6 + 7 unequal charges on the sphere S² with the Yukawa repulsion exp(−2r)/r

13 classical particles lie on the unit sphere in ℝ³: 6 of kind A with charge q = 1 and 7 of kind B with charge q = 4. A pair at chord distance r has the energy qq′ times exp(−2r)/r. Enclose the lowest total energy E₀.

Bounds are rounded outwards (lower ones down, upper ones up). Unless stated otherwise, gaps come from the printed bounds.

Write exp(−2r)/r as f(t), with t = x·y = 1 − r²/2. The zonal polynomials of S² are P₁ = t, P₂ = (3t² − 1)/2, P₃ = (5t³ − 3t)/2, P₄ = (35t⁴ − 30t² + 3)/8, … By the addition theorem, Σ_ij z_i z_j P_k(t_ij) ≥ 0 for any weights z.

First take z = q. Then any h = Σ c_k P_k ≤ f with c₁, c₂, … ≥ 0 gives E₀ ≥ [1156c₀ − 118h(1)]/2, as Σq = 34 and Σq² = 118. That is the Delsarte–Yudin problem for M = 578/59 ≈ 9.797 equal particles. If their low multipoles vanished, a particle's partners would have Σ t^j = M⟨t^j⟩ − 1, with the uniform average ⟨t^j⟩, that is −1, 2.2655, −1, 0.9593, −1, … The best h of degree m touches f at the nodes t of their Gauss or Radau rule, with weights w, and proves 59 Σ w f. The table uses the unrounded t and w.
m | t (w) | f(t) | lower bound
1 | −0.114 (8.8) | 0.03387 | 17.5
2 | −1 (2.09), 0.162 (6.71) | 0.009158, 0.05803 | 24.09
3 | −0.671 (3.88), 0.326 (4.92) | 0.01414, 0.08438 | 27.71
4 | −1 (0.48), −0.578 (3.67), 0.346 (4.64) | 0.009158, 0.01612, 0.08877 | 28.06

A single h touches f at the same t for all pairs, whatever their charges. Instead give pairs of the kinds a and b their own h_ab = c_ab + Σ G_k[a, b] P_k ≤ f. If the matrices G_k are positive semidefinite, each multipole term T_k = ½ Σ_ij q_i q_j G_k[a_i, a_j] P_k(t_ij) is nonnegative, and E is a constant plus Σ_pairs qq′(f − h_ab) + Σ T_k. A certificate of degree 4, checked in interval arithmetic, is
h_AA = 0.112465 + 0.25222 P₁ + 0.23828 P₂ + 0.1784 P₃ + 0.08903 P₄
h_AB = 0.102857 + 0.18885 P₁ + 0.15101 P₂ + 0.08151 P₃ + 0.02565 P₄
h_BB = 0.085726 + 0.14141 P₁ + 0.09571 P₂ + 0.03831 P₃ + 0.00739 P₄
The G_k pass an exact positivity test, with determinants 2.1×10⁻⁶, 1.8×10⁻⁶, 0.00019, 9.2×10⁻⁹. The constant is qq′c_ab for each pair, less ½q² Σ_k G_k[a, a] for each particle:
E₀ ≥ 15 × 0.112465 + 168 × 0.102857 + 336 × 0.085726 − 3 × 0.75793 − 56 × 0.28282 = 29.659177.

Semidefinite programs give the best certificates. The middle columns are the dual optimum's nearest shell with at least 0.05 partners, as t (partners), and are uncertified.
degree | A around A | A around B | B around B | lower bound | seconds
1 | 0.037 (5) | −0.053 (6) | −0.15 (6) | 17.6 | 0.05
2 | 0.379 (4.67) | 0.251 (4.27) | 0.104 (4.72) | 24.47 | 0.08
4 | 0.711 (2.63) | 0.5 (2.48) | 0.247 (3.63) | 29.660 | 0.2
5 | 0.743 (1.73) | 0.515 (2.67) | 0.241 (3.55) | 29.843 | 0.1
6 | 0.745 (1) | 0.527 (2.91) | 0.246 (3.28) | 29.948 | 0.2
10 | 0.735 (0.4) | 0.534 (3.15) | 0.269 (2.75) | 30.072 | 0.4
18 | 0.735 (0.38) | 0.534 (3.16) | 0.27 (2.74) | 30.073 | 0.7

The best of 800 numerical descents (point group C2) has its nearest pairs in these ranges (up to four in a row).
pairs | t (partners) | energy of all such pairs
A around A | 0.78 to 0.74 (1.33), 0.34 (0.67), −0.14 (0.67), −0.37 to −0.44 (1.33) | 1.814
A around B | 0.58 to 0.48 (2.29), 0.38 (0.29), −0.09 (0.57), −0.17 to −0.2 (0.57) | 12.609
B around B | 0.31 to 0.24 (3.14), −0.34 (0.57), −0.43 (0.57), −0.76 to −0.83 (1.71) | 15.781
So 30.073 ≤ E₀ ≤ 30.204. Relative to the upper bound, the gap is 7.1% with a single h of degree 4, and with matrices 42% at degree 1, 19% at 2, 1.8% at 4, 1.2% at 5, 0.85% at 6, 0.44% at 10 and 0.43% at 18.

From unrounded values, the last gap comes from f − h on AB pairs (26%), f − h on AA pairs (12%), T₇ (12%), T₆ (9%) and other terms, each no larger (41% in all). In the degree-18 certificate, the top eigenvectors of G₁, G₂, …, times the charges, weight a B 2.81, 2.32, 1.68, 0.94, 0.13, −0.73, −1.72 times as much as an A, against the charge ratio 4.